Spectral gap of a quantum graph with ten vertices and 15 wires

The wires are AB, AC, AH, BG, CD, CF, EH, GJ of length 1; DG of length 2; BD, DH, FH, FI of length 3; BE, CE of length 4. The Hamiltonian is −d²/dx², with ψ continuous and outgoing slopes that add up to zero at each vertex, so λ₁ = 0. Bound the gap λ₂. How far does it rise when two vertices are merged?

Bounds are rounded outwards (lower ones down, upper ones up). Percentages and ratios come from the printed bounds.

Cutting FI or GJ disconnects the graph, so rearrangement compares it only with an interval of the same length 30 (Nicaise): λ₂ ≥ π²/900 ≥ 0.0109.

From above, take ψ linear on each wire, with A = −1, B = −3, C = 1, D = −1, E = −1, F = 4, G = −3, H = 0, I = 12, J = −3.

wire | ℓ | ∫ψ′² | ∫ψ | ∫ψ²
AB | 1 | 4 | −2 | 13/3
AC | 1 | 4 | 0 | 1/3
AH | 1 | 1 | −1/2 | 1/3
BD | 3 | 4/3 | −6 | 13
BE | 4 | 1 | −8 | 52/3
BG | 1 | 0 | −3 | 9
CD | 1 | 4 | 0 | 1/3
CE | 4 | 1 | 0 | 4/3
CF | 1 | 9 | 5/2 | 7
DG | 2 | 2 | −4 | 26/3
DH | 3 | 1/3 | −3/2 | 1
EH | 1 | 1 | −1/2 | 1/3
FH | 3 | 16/3 | 6 | 16
FI | 3 | 64/3 | 24 | 208
GJ | 1 | 0 | −3 | 9
all | 30 | 166/3 | 4 | 296

With its mean removed, λ₂ ≤ (166/3)/(296 − 4²/30) = 415/2216 ≤ 0.1873.

On all such functions, ∫ψ′² − 0.15∫ψ² has the diagonal (2.85, 2.133, 2.9, 1.717, 1.05, 1.317, 2.3, 2.267, 0.1833, 0.95) and the off-diagonals −1.025 for ℓ = 1, −0.55 for ℓ = 2, −0.4083 for ℓ = 3 and −0.35 for ℓ = 4. Of its pivots 2.85, 1.76, 2.45, 1.12, 0.841, 0.597, 0.114, −77.8, 0.090, 0.330, one is negative, so these functions' gap exceeds 0.15. The rest of a general ψ vanishes at the vertices, adds its energy without a cross term, and costs at least π²/16. By Cauchy–Schwarz, 1/λ₂ ≤ 1/0.15 + 16/π², so λ₂ ≥ 0.1206. Dividing the wires into equal elements, the same two arguments give:

length | nodes | lower | upper | width/upper | time
1 | 25 | 0.1595 | 0.1622 | 1.7% | 3 ms
1/2 | 55 | 0.15986 | 0.16052 | 0.41% | 3 ms
1/4 | 115 | 0.15995 | 0.16012 | 0.11% | 10 ms
1/8 | 235 | 0.159977 | 0.160018 | 0.026% | 50 ms

On a wire of length ℓ, a solution of energy k² is fixed by its end values, which allows an exact count. The number of levels below k² is Σ⌊kℓ/π⌋ plus the number of negative Gaussian pivots of the vertex matrix with diagonal Σ cot kℓ and off-diagonals −1/sin kℓ.

Here every kℓ is below π, so only the pivots count.

k | pivots, A to J | count
0.39998 | 7.10, 4.16, 5.93, 2.51, 1.53, 0.871, −5.67, 28.5, 0.075, 4.5×10⁻⁵ | 1
0.39999 | 7.10, 4.16, 5.93, 2.51, 1.53, 0.870, −5.67, 28.5, 0.075, −0.00074 | 2

The count alone gives 0.1599840 ≤ λ₂ ≤ 0.1599921, and its lower bound is 15 times the first one.

Merging is one constraint, so the new gap lies between λ₂ and λ₃. The same count gives λ₃ ≤ 0.2948, and is repeated for eight of the 45 pairs, starting where the trial ψ differs most.

merged | trial ψ at its vertices | new λ₂ ≥ | new λ₂ ≤ | change of midpoint
B with I | −3, 12 | 0.29468 | 0.29469 | +84%
H with I | 0, 12 | 0.25708 | 0.25709 | +61%
A with F | −1, 4 | 0.23828 | 0.23829 | +49%
F with H | 4, 0 | 0.21467 | 0.21468 | +34%
A with C | −1, 1 | 0.16810 | 0.16811 | +5.1%
C with E | 1, −1 | 0.16624 | 0.16625 | +3.9%
C with H | 1, 0 | 0.16285 | 0.16286 | +1.8%
B with J | −3, −3 | 0.16047 | 0.16048 | +0.30%

Among these, the largest rise is 84%, for B with I.